Lowest level of an octomino with repulsive walls

A · · ·
B · · ·
C D E F
G H · ·

In the union of these 8 unit squares, a particle has the energy ∫|∇ψ|² + ∮αψ², so that ∂ψ/∂n + αψ = 0 on the boundary. Here α = 3 on every wall. Bound the lowest eigenvalue λ, in the continuum. Which shared edges matter most to the lower bound?

Bounds are rounded outwards (lower ones down, upper ones up). Gaps and losses come from the printed bounds.

A constant ψ gives λ ≤ (3×16)/8 = 6. Along a straight run of squares, the energy per unit probability is at least the lowest level of an interval with the same length and end coefficients.

direction | runs | length | α at the ends | level ≥
along x | A, B | 1 | 3, 3 | 3.906
along x | CDEF | 4 | 3, 3 | 0.455
along x | GH | 2 | 3, 3 | 1.421
along y | ABCG | 4 | 3, 3 | 0.455
along y | DH | 2 | 3, 3 | 1.421
along y | E, F | 1 | 3, 3 | 3.906

No square's two runs are cheaper than C's, so slicing gives λ ≥ 0.91.

From above, try a piecewise bilinear ψ with these corner values:

 0  0  ·  ·  ·
 1  1  ·  ·  ·
 5  8  5  1  0
 7 20  8  1  0
 3  7  3  ·  ·

Summed over A to H, ∫|∇ψ|² = (6 + 204 + 778 + 756 + 204 + 6 + 948 + 934)/6 = 1918/3 and ∫ψ² = (12 + 606 + 3964 + 4140 + 606 + 12 + 3534 + 3700)/36 = 8287/18. The integral of ψ² is 784/3 where α = 3. So λ ≤ 25620/8287 ≤ 3.092.

Hersch's method gives each shared edge its own number p, and adds p∫ψ² over that edge to the energy on one side and −p∫ψ² on the other, which changes nothing in total. Each square then separates into intervals with these Robin coefficients at their ends (α at walls), and λ is at least the lowest square's level. The table gives each interval's two coefficients and its ground state, with rounded constants and coordinates measured within the square, and adds up the exact levels, each rounded down.

square | x ends: ground state | y ends: ground state | level ≥
A | (3, 3): sin(1.98x + 0.58) | (−1.27, 3): sinh(1.17(1−y) + 0.41) | 3.906 − 1.360 = 2.546
B | (3, 3): sin(1.98x + 0.58) | (−1.18, 1.27): sinh(1.17(1−y) + 1.6) | 3.906 − 1.371 = 2.535
C | (3, 0.09): sin(1.25x + 0.39) | (0.11, 1.18): cos(0.986y − 0.11) | 1.558 + 0.971 = 2.529
D | (−0.09, 1.18): cos(0.844x + 0.11) | (0.27, 3): sin(1.35(1−y) + 0.42) | 0.711 + 1.813 = 2.524
E | (−1.18, 1.27): sinh(1.17(1−x) + 1.6) | (3, 3): sin(1.98y + 0.58) | −1.371 + 3.906 = 2.535
F | (−1.27, 3): sinh(1.17(1−x) + 0.41) | (3, 3): sin(1.98y + 0.58) | −1.360 + 3.906 = 2.546
G | (3, −0.09): sin(1.13x + 0.36) | (3, −0.11): sin(1.12y + 0.36) | 1.278 + 1.246 = 2.524
H | (0.09, 3): sin(1.25(1−x) + 0.39) | (3, −0.27): sin(0.986y + 0.32) | 1.558 + 0.972 = 2.530

Hence λ ≥ 2.524, set by D and G. Subdividing tightens this. Each row below uses the optimal p on its grid for the lower bound, and Rayleigh–Ritz with piecewise biquadratic functions for the upper one. Graded parts grow as 1:3:5:… from both ends.

parts per side | numbers p | functions | lower | upper | gap/upper | time
1 | 8 | 49 | 2.528 | 2.573 | 1.7% | 8 ms
2 equal | 48 | 161 | 2.547 | 2.566 | 0.74% | 20 ms
4 graded | 224 | 577 | 2.5589 | 2.5638 | 0.19% | 30 ms
8 graded | 960 | 2177 | 2.5622 | 2.5636 | 0.055% | 90 ms
16 graded | 3968 | 8449 | 2.56316 | 2.56349 | 0.013% | 0.4 s

The undivided squares give 2.528 with optimal p. Here one edge at a time is held at p = 0, a plain Neumann cut, and the others are re-optimized.

edge | size of its best p | λ ≥ | loss
B–C | 1.18 | 2.256 | 0.272
D–E | 1.18 | 2.258 | 0.270
D–H | 0.27 | 2.473 | 0.055
A–B or E–F | 1.28 | 2.500 | 0.028
C–G | 0.11 | 2.521 | 0.007
C–D | 0.09 | 2.522 | 0.006
G–H | 0.09 | 2.524 | 0.004

The largest p, 1.28 at A–B (tied with one other), isn't the most needed: its two squares hold 4.8% of the best trial state, and those of B–C hold 30%.